Stark shift of 3-fluoro-4-methylpyridine at 50 kV/cm

Treat 3-fluoro-4-methylpyridine (SMILES Cc1ccncc1F) as a rigid rotor with principal axes a, b and c, ignoring nuclear spin. Its calculated dipole (B3LYP/def2-SVPD) is 1.34 D along the a axis and 2.15 D along the b axis. With no angular momentum about the field, a state is a function of the field's direction n = (x, y, z) in the frame (a, b, c). In GHz, with its rounded rotational constants, a coupling of 0.5034 per D·kV/cm and L = −i n×∇ on the unit sphere,

H = 3.3 L_x² + 2.2 L_y² + 1.33 L_z² − 33.7x − 54.1y.

Bound its lowest eigenvalue E, and how well 50 kV/cm orients the dipole. All claims are about this model, not about experiment.

Bounds, including derived ones and any figure marked "at least", are rounded outwards (lower ones down, upper ones up), and the field term's minimum is rounded down. Gaps and percentages come from the printed bounds.

The field term alone gives E ≥ −63.7378. To use the kinetic energy, take Barta's bound E ≥ min Hψ/ψ with ψ = exp(k·n). The linear part of this local energy is (3.53k_x − 33.7)x + (4.63k_y − 54.1)y, when k_z = 0, and the rest is −3.3(n×k)_x² − 2.2(n×k)_y² − 1.33(n×k)_z². Cancelling the linear part, with k ≈ (9.55, 11.7, 0), proves E ≥ −652, worse than before. The better choice k = (1.7, 2.6, 0) has

Hψ/ψ ≈ −27.699x − 42.062y − 8.991x² + 11.757xy − 3.844y² − 28.666z².

Add 28.67(x² + y² + z² − 1), which is zero, and complete the squares:

19.68(x + 0.2987y − 0.7038)² + 23.07(y − 0.7323)² + 0.004z² − 50.788.

Done in exact fractions, this gives E ≥ −50.79.

From above, k = (2.1, 3.2, 0) has |⟨n⟩| = coth 2|k| − 1/(2|k|) = 0.869368, with |k| = 3.82753, and energy (0.869368/3.82753)(1.765·2.1² + 2.315·3.2² − 33.7·2.1 − 54.1·3.2). Hence E ≤ −48.24.

For a convergent ladder, keep the spherical harmonics up to J, and within the rest replace the field term by its minimum, about −63.7378. That lowers H and leaves only shell J + 1 coupled; higher shells lie above 1.33(J + 2)(J + 3) − 63.7378. At J = 0 the coupled levels solve E = −33.7²/[3(−60.21 − E)] − 54.1²/[3(−59.11 − E)], the rest of shell 1 lies at −58.24, and the bound is the least of all these.

J | lower | Ritz (upper) | gap/|E| | time
0 | −78 | 0 | 161% | 5 ms
1 | −71 | −34 | 76% | 5 ms
2 | −62 | −44 | 37% | 5 ms
3 | −52.7 | −47.6 | 11% | 7 ms
4 | −48.76 | −48.32 | 0.91% | 8 ms
5 | −48.458 | −48.428 | 0.062% | 9 ms
6 | −48.4420 | −48.4403 | 0.0035% | 10 ms
7 | −48.441236 | −48.441164 | 0.00015% | 20 ms
8 | −48.441209 | −48.441205 | 8.3×10⁻⁶% | 30 ms

So the exponentials miss E by 4.8% from below and 0.42% from above, and the ladder passes them at J = 4 and J = 4. Second-order perturbation theory, −(33.7²/3.53 + 54.1²/4.63)/3 = −318, is too low by at least 260. Harmonic libration about the field, with quanta 13.02 and 19.53, gives half their sum less 63.7378, or −47.46, too high by at least 0.98. Taken alone, the dipole along a gives [−23.730, −23.729] and the dipole along b gives [−39.663, −39.662]; their sum is too low by at least 14.

E is concave in the field, and its slope against the relative field is −√(33.7² + 54.1²)⟨cos⟩, for the angle between dipole and field. At 49.5 and 50.5 kV/cm it is at least −47.88564 and −48.9972, against at most −48.4412 midway. So (−47.88564 + 48.4412)/0.01 ≤ √(33.7² + 54.1²)⟨cos⟩ ≤ (−48.4412 + 48.9972)/0.01, and for 3-fluoro-4-methylpyridine ⟨cos⟩ lies in [0.87163, 0.87233]. The last Ritz state has ⟨n⟩ = (0.481, 0.728, 0), uncertified, for a dipole along (0.529, 0.849, 0). The next eigenvalue of this H, 3.53 above E without a field, lies in [−34.70765, −34.70758] by the last row's matrices, which is 13.7335 to 13.7337 above it.

Gaps and ratios use the printed bounds unless stated. Intermediate decimals and uncertified values are each rounded from full precision. The comparisons with E use the table's best bounds, which are tighter than the worked exponentials'.